A wire network of nine cells at flux 1/3 per square

· 1 2 · ·
3 3 2 4 ·
5 5 6 7 8
· 5 6 9 ·

Equal digits mark the unit squares of one cell, and thin wires follow the cells' outlines. With f = 1/3 flux quanta per square, bound the lowest eigenvalue λ of (−i d/ds − a)², where a is the vector potential along a wire and junctions are Kirchhoff. In a superconductor, λ sets the Little–Parks shift of Tc.

Bounds are rounded outwards (lower ones down, upper ones up). Percentages come from the printed bounds.

From the picture's lower left corner, the junctions are at A(2, 4), B(1, 3), C(2, 3), D(3, 3), E(0, 2), F(2, 2), G(3, 2), H(4, 2), I(3, 1), J(4, 1), K(2, 0), L(3, 0). A ring of length P whose flux is δ from an integer costs at least (2πδ/P)². Share out each wire's kinetic energy among rings:

cells enclosed | wires | P | flux | level | share | share×level ≥
1 | AB AC BC | 4 | 1/3 | π²/36 | 1/6 | 0.0456
2 | AC AD CF DG FG | 6 | 2/3 | π²/81 | 1/3 | 0.0406
3 | BC BE CF EF | 6 | 2/3 | π²/81 | 1/6 | 0.0203
4 | DG DH GH | 4 | 1/3 | π²/36 | 1/6 | 0.0456
6 | FG FK GI IL KL | 6 | 2/3 | π²/81 | 1/6 | 0.0203
8 | HJ HJ′ | 4 | 1/3 | π²/36 | 1/6 | 0.0456
9 | IJ IL JL | 4 | 1/3 | π²/36 | 1/6 | 0.0456
3, 5 | BC BE CF EK FK | 10 | 5/3 | π²/225 | 1/2 | 0.0219
5, 6 | EF EK FG GI IL KL | 10 | 5/3 | π²/225 | 1/2 | 0.0219
1, 2, 3, 6 | AB AD BE DG EF FK GI IL KL | 14 | 7/3 | π²/441 | 1/6 | 0.0037

No wire's shares may exceed 1 in all, and each wire collects share×level from every ring through it. The phase θ is for later.

wire | cells beside it | ℓ | θ = 2πf∫x dy | share used | cost per probability
AB | 1 | 2 | −2π/3 | 1/3 | 0.0456 + 0.0037 = 0.0493
AC | 1, 2 | 1 | −4π/3 | 1/2 | 0.0456 + 0.0406 = 0.0862
AD | 2 | 2 | −2π | 1/2 | 0.0406 + 0.0037 = 0.0443
BC | 1, 3 | 1 | 0 | 5/6 | 0.0456 + 0.0203 + 0.0219 = 0.0878
BE | 3 | 2 | 0 | 5/6 | 0.0203 + 0.0219 + 0.0037 = 0.0459
CF | 2, 3 | 1 | −4π/3 | 1 | 0.0406 + 0.0203 + 0.0219 = 0.0828
DG | 2, 4 | 1 | −2π | 2/3 | 0.0406 + 0.0456 + 0.0037 = 0.0899
DH | 4 | 2 | −8π/3 | 1/6 | 0.0456
EF | 3, 5 | 2 | 0 | 5/6 | 0.0203 + 0.0219 + 0.0037 = 0.0459
EK | 5 | 4 | −2π/3 | 1 | 0.0219 + 0.0219 = 0.0438
FG | 2, 6 | 1 | 0 | 1 | 0.0406 + 0.0203 + 0.0219 = 0.0828
FK | 5, 6 | 2 | −8π/3 | 5/6 | 0.0203 + 0.0219 + 0.0037 = 0.0459
GH | 4, 7 | 1 | 0 | 1/6 | 0.0456
GI | 6, 7 | 1 | −2π | 5/6 | 0.0203 + 0.0219 + 0.0037 = 0.0459
HJ | 7, 8 | 1 | −8π/3 | 1/6 | 0.0456
HJ′ | 8 | 3 | −10π/3 | 1/6 | 0.0456
IJ | 7, 9 | 1 | 0 | 1/6 | 0.0456
IL | 6, 9 | 1 | −2π | 1 | 0.0203 + 0.0456 + 0.0219 + 0.0037 = 0.0915
JL | 9 | 2 | −8π/3 | 1/6 | 0.0456
KL | 6 | 1 | 0 | 5/6 | 0.0203 + 0.0219 + 0.0037 = 0.0459

The cheapest wire bounds the whole, so λ ≥ 0.0438, set by EK. From above, London's trial state has constant modulus. If its phase winds (0, 1, 1, 0, 1, 1, 0, 0, 0) times around the cells, its loop currents 2πj obey Kirchhoff's equations, with lengths as resistances and winding − flux as the source:

4j₁ − j₂ − j₃ = −1/3
−j₁ + 6j₂ − j₃ − j₄ − j₆ = 1 − 2/3
−j₁ − j₂ + 6j₃ − 2j₅ = 1 − 2/3
−j₂ + 4j₄ − j₇ = −1/3
−2j₃ + 8j₅ − 2j₆ = 1 − 1
−j₂ − 2j₅ + 6j₆ − j₇ − j₉ = 1 − 2/3
−j₄ − j₆ + 4j₇ − j₈ − j₉ = −1/3
−j₇ + 4j₈ = −1/3
−j₆ − j₇ + 4j₉ = −1/3

Thus j ≈ (−0.0586, 0.0398, 0.0591, −0.1155, 0.0200, 0.0207, −0.1685, −0.1254, −0.1203), and Σj×(right side) ≈ 0.2360. Times 4π², over the total length 32, this gives λ ≤ 0.2912. The windings (0, 1, 1, 0, 1, 1, 1, 0, 0) give the next-lowest value, 0.3016.

Solving on each wire gives an exact count. The levels below k² number Σ⌊kℓ/π⌋ plus the negative pivots of the Hermitian matrix with diagonal Σ cot kℓ and off-diagonals −Σexp(iθ)/sin kℓ.

Here every kℓ is below π, so only the pivots count.

k | pivots, A to L | count
0.37 | 4.77, 4.31, 4.74, 4.11, 1.61, 4.31, 6.85, 5.23, 6.41, 4.81, 1.39, 0.0053 | 0
0.3701 | 4.77, 4.31, 4.73, 4.11, 1.61, 4.31, 6.84, 5.23, 6.41, 4.80, 1.39, −0.0058 | 1

The count gives 0.136900 ≤ λ ≤ 0.136975. The rings reach 32% of that upper bound, and London's exceeds it by 113%.

The three methods at this and other fields:

flux f | rings' bound, best shares | λ | London's bound | windings
1/16 | 0.0321 | 0.0541 to 0.0542 | 0.0580 | (0, 0, 0, 0, 0, 0, 0, 0, 0)
1/8 | 0.0656 | 0.133 to 0.134 | 0.158 | (0, 0, 0, 0, 1, 0, 0, 0, 0)
3/16 | 0.0789 | 0.158 to 0.159 | 0.219 | (0, 1, 0, 0, 1, 0, 0, 0, 0)
1/4 | 0.0685 | 0.167 to 0.168 | 0.262 | (0, 1, 0, 0, 1, 1, 0, 0, 0)
1/3 | 0.0438 | 0.136900 to 0.136975 | 0.292 | (0, 1, 1, 0, 1, 1, 0, 0, 0)
3/8 | 0.0365 | 0.124 to 0.125 | 0.253 | (0, 1, 1, 0, 1, 1, 1, 0, 0)
1/2 | 0.101 | 0.192 to 0.193 | 0.365 | (0, 1, 1, 1, 2, 1, 0, 1, 1)